A static Holstein distortion of the infinite-U Hubbard model on the trimerized chain at n = 1/2

Spin-½ electrons move on an infinite one-dimensional lattice with sites A, B, C, D, E and F in each cell, and the operators c are projected so that no site is doubly occupied. Each cell's bonds, with the far end's cell offset in brackets, are of two types:
  α (in trimers): A–B, B–C, D–E, E–F, with t = 1
  β (between trimers): C–D, F–A(1), with t = 0.5
Each site has two bonds.

  H = −Σ_bonds t T_ij,

with T_ij = Σ_σ (c†_iσ c_jσ + h.c.) and n_i = n_i↑ + n_i↓. There are n = 1/2 electrons per site, or 3 per cell, and e is the ground-state energy per site. A static distortion adds u n_i to H on B, and subtracts it on E, at an elastic cost Ku² per site, with |u| ≤ 4. For which K does the minimum of Φ = e(u) + Ku² provably lie at u ≠ 0, and where?

Bounds on e, Φ and |u| are rounded outwards (lower ones down, upper ones up), and the limits on K down. Gaps come from the printed numbers.

Lower bounds come from Anderson's argument. In a symmetry-averaged state equivalent terms have equal means, so one cell of H − μ Σ n_i has the same mean as any cluster operator h with the same total coefficient for each type of term. That mean is at least the lowest level of h over all particle numbers. The equivalent sites are A ~ C ~ D ~ F and B ~ E. At u ≠ 0 only the symmetries that keep the distortion count, so some types split. The coefficients are optimized on the sites A0 B0 C0 D0 E0, and then on A0 B0 C0 D0 E0 F0 A1 B1 C1, there with T_ij and S_i·S_j allowed on further pairs (S_i the spin at i), in 1 s a point. Sites are named by position, so B1 is site B of cell 1. Upper bounds are from matrix-product states of bond dimension up to 56. The gap between the two is given relative to the energy 0.5408 that the undistorted trial state gains over uncorrelated sites, filled at random. At u = 0 these have energy 0.

At u = 0, with sites numbered from 1 as listed, the coefficients on five sites, at μ = 0, round to
  h = −1.41 T_12 − 2 T_23 − 0.59 T_45 − T_34.
With 0, 1, 2, … electrons the lowest levels are about 0.00, −2.59, −3.372, −3.372, −2.59, 0.00. The proved minimum gives e ≥ −3.3723/6 ≥ −0.5621.

At u = 2, the coefficients on five sites, at μ = −0.16, round to
  h = −0.94 T_12 − 1.06 T_23 − 2 T_45 − T_34 + 2.16 n_2 − 1.84 n_5 + 0.12 n_1 + 0.2 n_3 + 0.32 n_4.
The levels are about 0.00, −3.12, −3.799, −3.795, −2.01, 0.96. The proved minimum gives e ≥ [−3.7986 − 0.16 × 3]/6 = −0.7131. A separate certificate, not shown, has less rounded coefficients, and its own minimum over all particle numbers gives −0.7127.

The table's other lower bounds, including all those on 9 sites, come from separate certificates that are not shown. Unless stated otherwise, what follows uses the better lower bound in each row.
u | lower bound, 5 sites | lower bound, 9 sites | upper bound | gap
0 | −0.5621 | −0.5471 | −0.5408 | 1.2%
0.25 | −0.6024 | −0.5494 | – | –
0.5 | −0.6084 | −0.5558 | −0.5500 | 1.1%
1 | −0.6311 | −0.5803 | −0.5756 | 0.87%
1.5 | −0.6668 | −0.6185 | −0.6148 | 0.68%
2 | −0.7127 | −0.6675 | −0.6646 | 0.54%
2.5 | −0.7667 | −0.7246 | −0.7224 | 0.41%
3 | −0.8267 | −0.7878 | −0.7860 | 0.33%
4 | −0.9594 | −0.9261 | – | –

The lattice distorts if some trial state has Φ below the lower bound at u = 0:
  u = 0.5: (−0.5471 + 0.5500)/0.5² proves it for K < 0.011
  u = 1: (−0.5471 + 0.5756)/1² proves it for K < 0.028
  u = 1.5: (−0.5471 + 0.6148)/1.5² proves it for K < 0.030
  u = 2: (−0.5471 + 0.6646)/2² proves it for K < 0.029
  u = 2.5: (−0.5471 + 0.7224)/2.5² proves it for K < 0.028
  u = 3: (−0.5471 + 0.7860)/3² proves it for K < 0.026
So u ≠ 0 for every K < 0.030. The bound from five sites would reach K < 0.025. If the trial energy at u = 0 were exact, the limit would be 0.036.

A symmetry reverses u, and e is concave in u since H is linear in it. So between grid points e lies above the chords of the lower bounds. At K = 0.024 the best trial state has Φ ≤ −0.7224 + 0.024 × 2.5² ≤ −0.5724.
range of u | slope of the chord | Φ is at least | verdict
0 to 0.25 | −0.0092 | −0.5480 | excluded
0.25 to 0.5 | −0.0256 | −0.5498 | excluded
0.5 to 1 | −0.049 | −0.5563 | excluded
1 to 1.5 | −0.0764 | −0.5645 | excluded
1.5 to 2 | −0.098 | −0.5715 | excluded
2 to 2.5 | −0.1142 | −0.5750 | possible
2.5 to 3 | −0.1264 | −0.5751 | possible
3 to 4 | −0.1383 | −0.5718 | excluded
Solving for the crossings, and rounding outwards, leaves 2.05 ≤ |u| ≤ 2.97.

At K = 0.017, u = 3 gives Φ ≤ −0.6330, which leaves 2.92 ≤ |u| ≤ 4. At K = 0.05, u = 0 gives Φ ≤ −0.5408, which leaves |u| ≤ 0.72. At K = 0.2, u = 0 gives Φ ≤ −0.5408, which leaves |u| ≤ 0.21.